16 bosons on Haldane's sphere at 2l = 5 with Coulomb repulsion

N = 16 bosons share the 6 orbitals of one Landau level on a sphere, a finite shell with l = 5/2. That is one flux quantum below the value 2l = (1/2) N − 2 of the Read–Rezayi ν = 2 state. With n_m the number of pairs of angular momentum 2l − m (m even), and Haldane's pseudopotentials V_m as coefficients,
H = 1.0451 n₀ + 0.4322 n₂ + 0.3559 n₄.
These are the rounded values for 1/r (in units of e²/εℓ) in the n = 0 Landau level, with r the chord in magnetic lengths ℓ and radius √(5/2). There is no neutralizing background. Bound the ground-state energy E.

After allowing for any numerical error, bounds are rounded outwards (lower ones down, upper ones up), and the certificate's constant down. Gaps come from the printed numbers.

The 3 numbers n_m ≥ 0 sum to 120. Spread evenly over the pair states they give 89.08, the mean energy of all 20,349 states. The occupations 6 0 0 0 10 0 of the L_z orbitals give E ≤ 76.83. An unrestricted condensate (40 ms) gives E ≤ 78.42. The best vector in 649 occupation states (30 ms) gives E ≤ 74.02. Gaps to the best upper bound are given as shares of the 15.06 gained below that mean.

Minimizing ⟨H⟩ over mean n_m, under conditions that every state obeys, bounds E from below. The rank-k density multipole has the square G_k = 16 + 2 Σ R_k(m) n_m ≥ 0, where the 6j symbol in R_k(m) = 6(−1)^m{5/2 5/2 5−m; 5/2 5/2 k} makes it a polynomial in x = (5 − m)(6 − m)/17.5 − 1: R₁ = x, R₂ = (105 x² + 6 x − 35)/64.
With G₁ alone, the minimum 69.57 has n₀ = 260/9 and n₂ = 820/9, where R₁ ≈ 0.714, −0.314 and G₁ = 0. Dually, with rounded multipliers, every V_m ≥ 0.6194 + 0.5959 R₁, and Σ R_k n_m ≥ −8, so E ≥ 120·0.6194 − 8·0.5959 ≥ 69.56.
With G₁ and G₂ alone, the minimum 72.99 has n₀ ≈ 36.08, n₂ ≈ 70.96 and n₄ = 272/21, where R₂ ≈ 0.357, −0.414, 0.657 and G₁ = G₂ = 0. Dually, again with rounded multipliers, every V_m ≥ 0.6509 + 0.4638 R₁ + 0.1761 R₂, so E ≥ 120·0.6509 − 8·0.6399 ≥ 72.98.
Each row gives the bound, and the multipole that its minimum violates most, both from unrounded n_m.
conditions | E ≥ | gap | worst multipole | time
G_k, k ≤ 1 | 69.57 | 30% | G₂ = −39 | <1 ms
G_k, k ≤ 2 | 72.99 | 6.8% | all ≥ 0 | <1 ms
Onsager's choice, subtracting the potential's own multipole expansion, gives 69.73 (gap 28%).

A rounded certificate for the full linear program subtracts
0.232 G₁ + 0.088 G₂
from H, leaving the constant −5.12000 and pair energies ≥ 0.65081. So E ≥ 120·0.65081 − 5.12000 ≥ 72.97. The best trial state's excess of 1.05 over that sits, by unrounded values, in G₂ (99%), with the other 1% in smaller terms. The unrounded certificate, which isn't printed, proves the stronger 72.99.

In all, 72.99 ≤ E ≤ 74.02, with the lower bound from the unrounded certificate.

The mean n_m at each optimum, and the structure factor from all the unrounded n_m (uncertified):
m | x | spread evenly | linear program | best trial
0 | 0.71 | 62.86 | 36.08 | 38.24
2 | −0.31 | 40.00 | 70.96 | 64.92
4 | −0.89 | 17.14 | 12.95 | 16.84
G_k/16 for k = 1, …, 5, linear program: 0, 0, 4.37, 4.89, 3.22.
Best trial: 0.00, 0.73, 3.96, 4.48, 3.48.

Adding ⟨H⟩ ≤ 74.02 and extremizing each quantity proves that every ground state has 36.08 ≤ ⟨n₀⟩ ≤ 38.25, 64.91 ≤ ⟨n₂⟩ ≤ 70.97, 71.73 ≤ ⟨G₄⟩ ≤ 78.23 and G₁ ≤ 4.44. As L(L + 1) = 8.75 G₁, its angular momentum is L ≤ 5, out of a possible 40.